Weighted cluster bounds for the Hubbard model on the square lattice of staggered dimers at n = 1

Spin-½ electrons move on an infinite two-dimensional lattice with sites A and B in each cell. Each cell's bonds, with the far end's cell offset in brackets, are of three types:
  α (dimers): A–B, with t = 1
  β (between dimers): B–A(1,0), B–A(0,1), with t = 0.3
  γ (between dimers): B–A(1,1), with t = 0.3
Each site has four bonds.

  H = −Σ_bonds t T_ij + Σ_sites (U/2) q_i²,

with T_ij = Σ_σ (c†_iσ c_jσ + h.c.) and q_i = n_i − 1. Here U = 8. There is n = 1 electron per site, and e is the ground-state energy per site. How well do clusters of 2 to 8 sites, and stars, bound e from below?

Bounds are rounded outwards (lower ones down, upper ones up), and levels are rounded down unless marked “about”. Unless stated otherwise, gaps and percentages come from the printed numbers.

Single bonds. Sharing each site's terms equally among its bonds writes H as a sum of two-site operators h.
  α, 1 per cell: h = −T_12 + (q_1² + q_2²). With N = 0 to 4 electrons the lowest levels are 2, 0, 1 − √5 ≥ −1.2361, 0 and 2.
  β, 2 per cell: h = −0.3 T_12 + (q_1² + q_2²). The levels are 2, 0.7, 1 − 0.2√34 ≥ −0.1662, 0.7 and 2.
  γ, 1 per cell: the same h as β.
The minima add, so e ≥ [−1.2361 + 2 × (−0.1662) − 0.1662]/2 ≥ −0.8674.

Stars. Give each site its own terms and half of each of its bonds. Its neighbours then enter through a single orbital 2, with hopping ½√(Σt²).
  Σt² = 1² + 3 × 0.3², so h = −√0.3175 T_12 + 4 q_1², with lowest levels 4, 2 − 0.05√1727 ≥ −0.0779, 2 − 0.1√527 ≥ −0.2957, 2 − 0.05√1727 ≥ −0.0779 and 4 for N = 0 to 4.
So e ≥ 2 × (−0.2957)/2 = −0.2957.

Upper bounds come from trial states. Uncorrelated sites, filled at random so as to minimize just the on-site terms, have energy 0. A Hartree–Fock state (local spins up to 0.48, hardly any net spin) gives e ≤ −0.1572. Separate strips holding 5/6 of the bonds, in matrix-product states of bond dimension 120, give e ≤ −0.2496. A gap is the distance from a lower bound to −0.2496, relative to the energy 0.2496 gained over the uncorrelated sites.

Anderson's clusters. Averaging a ground state over the lattice's symmetries keeps its energy and gives equivalent terms equal means. All sites are equivalent. So if a cluster operator h has the same total coefficient, for each type of term, as one cell of H, then 2e = ⟨h⟩, which is at least the lowest level λ of h over all sectors of particle number and Sᶻ. Particle–hole symmetry makes a chemical potential unnecessary. A cluster's means refer to the lowest state of h, or to a mixture if there are several. Several clusters (I, II, …) may share h, and then their λ add. In equal sharing, each of them counts once for every symmetric copy that it has per cell. The table gives the lower bound on e when each total is shared equally, and when the shares are optimized. Sites are named by position, so B10 is site B of cell (1,0).
row | sites | shape | bonds | largest sector | equal weights | optimized | gap | seconds
(a) | A00 B00 A01; A00 B00 A11 | path; path | 1α 1β; 1α 1γ | 9 | −0.4577 | −0.3751 | 50% | <0.1
(b) | B00 A01 B01 A11 | 4-ring | 1α 2β 1γ | 36 | −0.4765 | −0.4015 | 61% | <0.1
(c) | A00 B00 A01 A11 | star | 1α 1β 1γ | 36 | −0.4835 | −0.3020 | 21% | <0.1
(d) | A00 B00 A01 B01 A11 | 4-ring, one dangling site | 2α 2β 1γ | 100 | −0.3381 | −0.2870 | 15% | 0.1
(e) | A00 B00 A01 A10 A11 | star | 1α 2β 1γ | 100 | −0.5254 | −0.2712 | 8.7% | 0.2
(f) | A00 B00 A01 B01 A11 B11 | 4-ring, two dangling sites | 3α 2β 1γ | 400 | −0.3019 | −0.2801 | 12% | 0.2
(g) | A00 B00 A01 B01 A10 A11 | 4-ring, two dangling sites | 2α 3β 1γ | 400 | −0.3797 | −0.2698 | 8.1% | 0.8
(h) | A00 B00 A01 B01 A10 B10 A11 | two 4-rings, one dangling site | 3α 4β 1γ | 1225 | −0.3228 | −0.2689 | 7.7% | 2
(i) | A00 B00 A01 B01 A10 B10 A11 B11 | two 4-rings, two dangling sites | 4α 4β 1γ | 4900 | −0.2940 | −0.2657 | 6.5% | 4
With equal weights (b), (c), (e), (g) and (h) each lose to some smaller cluster. Optimized, (d) with 5 sites beats every equal-weight row. At equal size, optimized (c) beats (b) and (e) beats (d) despite having fewer bonds.

Number the sites as listed, from 1. Row (a) has bonds α 12, β 23 in I and α 12, γ 23 in II. Its optimized weights round to
  h on I = −0.67 T_12 − 0.6 T_23 + 0.69 q_1² + 4.57 q_2² + 0.08 q_3².
  h on II = −0.33 T_12 − 0.3 T_23 + 0.34 q_1² + 2.28 q_2² + 0.04 q_3².
With 0, 1, 2, … electrons the lowest levels are about 5.34, 0.58, −0.38, −0.502, −0.38, 0.58, 5.34 on I; 2.66, 0.29, −0.18, −0.248, −0.18, 0.29, 2.66 on II. The proved minima give e ≥ [−0.5022 − 0.2481]/2 ≥ −0.3752. Keeping more decimals of the minima gives −0.3751.

Row (e) has bonds α 12, β 23 24, γ 25. Its optimized weights round to
  h = −T_12 − 0.6(T_23 + T_24)/2 − 0.3 T_25 + 1.54 q_1² + 6.46 q_2².
The levels are about 8.00, 1.31, −0.529, −0.542, −0.542, −0.542, −0.542, −0.542, −0.529, 1.31, 8.00. The proved minimum gives e ≥ −0.5423/2 ≥ −0.2712.

Row (g) has bonds α 12 34, β 23 25 46, γ 26. Its optimized weights round to
  h = −0.95 T_12 − 0.05 T_34 − 0.33 T_23 − 0.27 T_25 − 0.3 T_26 + 1.45 q_1² + 6.14 q_2² + 0.39 q_3² + 0.02 q_4².
The levels are about 8.00, 1.63, −0.10, −0.497, −0.534, −0.540, −0.540, −0.540, −0.534, −0.497, −0.10, 1.63, 8.00. The proved minimum gives e ≥ −0.5402/2 = −0.2701. A separate certificate, not shown, has less rounded coefficients, and its own minimum over all particle numbers gives −0.2698.

Row (i) has bonds α 12 34 56 78, β 23 25 47 67, γ 27. In its certificate, h is the sum over rows of the coefficient times the average of the operators.
operators | equal share | mean at equal shares (uncertified) | optimized coefficient, rounded
T_ij on α bonds, total −1:
  T_12, T_78 | 1/2 | 0.79 | −0.93
  T_34, T_56 | 1/2 | 0.87 | −0.07
q_i², total 8:
  q_1², q_8² | 1/4 | 0.05 | 1.17
  q_2², q_7² | 1/4 | 0.09 | 6.28
  q_3², q_4², q_5², q_6² | 1/2 | 0.06 | 0.55
The terms that leave no choice add −0.6(T_23 + T_25 + T_47 + T_67)/4 − 0.3 T_27.
The levels are about 8.00, 4.47, 1.47, 0.75, 0.05, −0.13, −0.30, −0.41, −0.531, −0.41, −0.30, −0.13, 0.05, 0.75, 1.47, 4.47, 8.00. The proved minimum gives e ≥ −0.5314/2 = −0.2657. Equal weights let ⟨T_34⟩ exceed ⟨T_12⟩ by 0.08, and the optimum brings both to about 0.90.

Reweighting (i) gains 0.0283, or 64% of its gap at equal weights. By the unrounded bounds of separate runs, reweighting only q_i² gives 76% of that gain and only T_ij gives 2%.

The gap 0.0161 of (i) splits among the terms of H by the difference of their uncertified means:
term | coefficient per site | mean in the bound | in the best trial state | part of the gap
T_ij on α bonds | −0.5 | 0.9001 | 0.8926 | 0.0038
T_ij on β bonds | −0.3 | 0.1511 | 0.0532 | 0.0294
T_ij on γ bonds | −0.15 | 0.1300 | 0.0796 | 0.0076
q_i² | 4 | 0.0623 | 0.0561 | −0.0248
These approximate parts add up to 0.0160.

Result: −0.2657 ≤ e ≤ −0.2496, a gap of 6.5%. The lower bound comes from row (i), as worked above. The best mean-field energy found, −0.1572, is too high by 0.0924 to 0.1085.